A particle in a polyomino of 15 squares with two partitions

· · · A ·
B C D E ·
F G H I J
K L M N ·
· · O · ·

A to O are unit squares. Walls of zero thickness stand between C and G and between K and L. Bound the lowest eigenvalue λ of the continuum −∇² in the lettered region, with ψ = 0 on its walls. How much does λ rise when one square is removed?

Bounds, including those on each rise, are rounded outwards (lower ones down, upper ones up). Gaps and rises come from the printed bounds.

Enlarging the region lowers λ, so the enclosing 5×5 box gives λ ≥ π²(1/25 + 1/25) ≥ 0.7895. Rounding it into a disc of the same area 15 also lowers it (Faber–Krahn), so λ ≥ 2.4048²π/15 ≥ 1.211. Along a wall-to-wall chord of length ℓ, the kinetic energy is at least π²/ℓ² per unit probability. Summed over the axis-parallel chords through a point, 1/ℓ² is 1/25 + 1/16 = 41/400 in H and I; 1/16 + 1/16 = 1/8 in D and E; 1/25 + 1/9 = 34/225 in F; 1/16 + 1/9 = 25/144 in B, M and N; 1/25 + 1/4 = 29/100 in G; 1/9 + 1/4 = 13/36 in L; and no less in A, C, J, K and O. So λ ≥ 41π²/400 ≥ 1.011.

The inscribed 2×3 rectangle DEHIMN gives λ ≤ 13π²/36 ≤ 3.565. A better trial state mixes the normalized ground states of four rectangles, each extended by zero: u₁ on DEHIMN (2×3, level 3.565), u₂ on GHILMN (3×2, level 3.565), u₃ on FGHIJ (5×1, level 10.27) and u₄ on DHMO (1×4, level 10.49). Where they overlap, (∫uᵢuⱼ, ∫∇uᵢ·∇uⱼ) is (0.656, 1.44) for u₁u₂; (0.528, 0.788) for u₁u₃; (0.534, 1.65) for u₁u₄; (0.543, 1.56) for u₂u₃; (0.607, 1.05) for u₂u₄; (0.326, 0.331) for u₃u₄. These are rounded to the safe side, and ψ = 10u₁ + 10u₂ + u₃ + u₄ has ∫ψ² ≥ 378.092 and ∫|∇ψ|² ≤ 1123.382, so λ ≤ 2.972.

Hersch's method gives each shared edge its own number p, and adds p∫ψ² over that edge to the energy on one side and −p∫ψ² on the other, which changes nothing in total. Each square then separates into intervals with these Robin coefficients at their ends (∞ at walls), and λ is at least the lowest square's level. The table gives each interval's two coefficients and its ground state, with rounded constants and coordinates measured within the square, and adds up the exact levels, each rounded down.

square | x ends: ground state | y ends: ground state | level ≥
A | (∞, ∞): sin(πx) | (−2.8, ∞): sinh(2.78(1−y)) | 9.869 − 7.720 = 2.149
B | (∞, 1.3): sin(2.12x) | (−1.7, ∞): sinh(1.55(1−y)) | 4.497 − 2.418 = 2.079
C | (−1.3, −2.7): cosh(2.76x − 0.51) | (∞, ∞): sin(πy) | −7.622 + 9.869 = 2.247
D | (2.7, 0.1): sin(1.23x + 0.43) | (−0.8, ∞): sin(0.759(1−y)) | 1.502 + 0.576 = 2.078
E | (−0.1, ∞): sin(1.50(1−x)) | (−0.8, 2.8): sinh(0.380(1−y) + 0.14) | 2.263 − 0.145 = 2.118
F | (∞, −1.3): sinh(0.978x) | (2.8, 1.7): sin(1.77y + 0.56) | −0.956 + 3.138 = 2.182
G | (1.3, −1.1): sinh(1.08x + 1.2) | (0.5, ∞): sin(1.84(1−y)) | −1.159 + 3.373 = 2.214
H | (1.1, 0.3): cos(1.07x − 0.80) | (0.3, 0.8): cos(0.981y − 0.30) | 1.148 + 0.962 = 2.110
I | (−0.3, 2.8): sin(0.938(1−x) + 0.32) | (0.6, 0.8): cos(1.12y − 0.49) | 0.879 + 1.244 = 2.123
J | (−2.8, ∞): sinh(2.78(1−x)) | (∞, ∞): sin(πy) | −7.720 + 9.869 = 2.149
K | (∞, ∞): sin(πx) | (∞, −2.8): sinh(2.78y) | 9.869 − 7.720 = 2.149
L | (∞, −0.7): sin(0.921x) | (∞, −0.5): sin(1.17y) | 0.847 + 1.358 = 2.205
M | (0.7, 0.6): cos(1.08x − 0.57) | (2.8, −0.3): sin(0.938y + 0.32) | 1.168 + 0.879 = 2.047
N | (−0.6, ∞): sin(1.05(1−x)) | (∞, −0.6): sin(1.05y) | 1.108 + 1.108 = 2.216
O | (∞, ∞): sin(πx) | (∞, −2.8): sinh(2.78y) | 9.869 − 7.720 = 2.149

Hence λ ≥ 2.047, set by M. Subdividing tightens this. Each row below uses the optimal p on its grid for the lower bound, and Rayleigh–Ritz with piecewise biquadratic functions for the upper one. Graded parts grow as 1:3:5:… from both ends.

parts per side | numbers p | functions | lower | upper | gap/upper | time
1 | 18 | 36 | 2.120 | 2.437 | 13% | 9 ms
2 equal | 96 | 192 | 2.194 | 2.394 | 8.4% | 30 ms
4 equal | 432 | 864 | 2.266 | 2.372 | 4.5% | 60 ms
8 equal | 1824 | 3648 | 2.309 | 2.362 | 2.2% | 0.2 s
8 graded | 1824 | 3648 | 2.332 | 2.356 | 1.0% | 0.2 s
16 graded | 7488 | 14976 | 2.3464 | 2.3536 | 0.31% | 1.2 s

The certificate's 2.047 closes 73% of the gap between Faber–Krahn's 1.211 and the upper bound 2.3536.

Removing a square can only raise λ. The same method encloses the new level, here for seven of the squares, favouring the well-occupied ones, beside the (uncertified) probability that each held before. Rises are measured from [2.3464, 2.3536].

removed | probability | lower | upper | rise
D | 6.9% | 3.055 | 3.066 | 29% to 31%
G | 5.9% | 3.008 | 3.018 | 27% to 29%
H | 32% | 6.748 | 6.820 | 186% to 191%
I, which cuts off J | 19% | 3.911 | 3.935 | 66% to 68%
L | 4.4% | 2.844 | 2.858 | 20% to 22%
M, which cuts off O | 18% | 3.813 | 3.835 | 62% to 64%
O | 0.4% | 2.451 | 2.463 | 4.1% to 5.0%